An interlayer exciton

The carriers' planes are d = 10 apart, so v = 1/√(r² + 100). In excitonic units the relative motion in the continuum plane has H = −½∇² + V, with V = −v. Enclose E, the second level with angular momentum m = 1.

Bounds are rounded outwards (lower ones down, upper ones up), and coefficients so as to lower each tangent and raise the parabola. Gaps and percentages come from the printed numbers.

On radial functions, with measure r dr, H = −½(d²/dr² + (1/r)d/dr) + 0.5/r² + V. Near 0, v ≈ 0.1 − 0.0005r², and far out v ≈ 1/r − 50/r³. Since V ≥ −1/r, the Coulomb level with one node, n = 5/2, gives E ≥ −1²/(2·2.5²) = −2/25. V is convex in 1/r, so it lies above its tangent at r = 13, −0.02267 − 0.498/r. Hence E ≥ −0.02267 − 0.498²/(2·2.5²) ≥ −0.04252. V is concave in r², so it lies below the parabola −0.0605 + 0.00003974r² that touches at r = 21. Its frequency is ω = √0.00007948, so E ≤ −0.0605 + 4ω ≤ −0.0248.

Some values, each from the unrounded v:
r | r·v | V | tangent | parabola
0.6 | 0.0599 | −0.0998 | −0.853 | −0.0605
2 | 0.196 | −0.0981 | −0.272 | −0.0603
5 | 0.447 | −0.0894 | −0.122 | −0.0595
10 | 0.707 | −0.0707 | −0.0725 | −0.0565
20 | 0.894 | −0.0447 | −0.0476 | −0.0446
30 | 0.949 | −0.0316 | −0.0393 | −0.0247
50 | 0.981 | −0.0196 | −0.0326 | 0.0389
100 | 0.995 | −0.00995 | −0.0277 | 0.337

Temple's E ≥ ⟨H⟩ − variance/(ρ − ⟨H⟩) needs a floor ρ under all but two levels of m = 1. The tangent at r = 18, with n = 7/2, gives −0.01146 − 0.668²/(2·3.5²) ≥ −0.02968. Counting nodes in a staircase below V gives ρ = −0.0215.

Lehmann's and Ritz's bounds from r (1 + αr)exp(−αr), with a geometric sequence of α chosen afresh in each row. The moments (uncertified) are Ritz's, and the variance is that of the mixture with the highest Temple bound. Gaps are relative to the binding at the best upper bound.
functions | first α | ratio | ⟨r⟩ | ⟨v⟩ | variance | lower | upper | gap/binding | seconds, given the α
2 | 0.17 | 1.2 | 24.2 | 0.0428 | 2.0e-5 | −0.0337 | −0.0316 | 0.065 | 0.008
3 | 0.2 | 1.3 | 21.2 | 0.0472 | 1.5e-6 | −0.03258 | −0.03243 | 0.0046 | 0.009
4 | 0.2 | 1.3 | 21.0 | 0.0476 | 1.2e-6 | −0.032491 | −0.032437 | 0.0017 | 0.01
6 | 0.2 | 1.2 | 20.5 | 0.0482 | 2.4e-8 | −0.03247885 | −0.03247852 | 1.0e-5 | 0.01
9 | 0.2 | 1.2 | 20.5 | 0.0482 | 1.9e-9 | −0.032478710 | −0.032478680 | 9.2e-7 | 0.02

So −0.032478710 ≤ E ≤ −0.032478680. Half of the variance comes from r < 8.6 with two functions, and from r < 43 with 9. Relative to the binding energy, the earlier lower bounds fall short of the best upper one by 146% (Coulomb) and 31% (tangent).

Some low levels:
m, level | tangent | parabola | lower | upper
0, 1 | −0.0853 | −0.0719 | −0.074423 | −0.074422
1, 1 | −0.0607 | −0.0506 | −0.054360 | −0.054359
0, 2 | −0.0607 | −0.0353 | −0.042358 | −0.042357
2, 1 | −0.04252 | −0.0353 | −0.039166 | −0.039165
1, 2 | −0.04252 | −0.0248 | −0.032479 | −0.032478
0, 3 | −0.04252 | −0.01772 | −0.026414 | −0.026411
So 2p lies at least 0.012 below 2s, with which 1/r makes it degenerate. The first two s levels' upper bounds give binding energies in the ratio 1.8, against 9 for 1/r.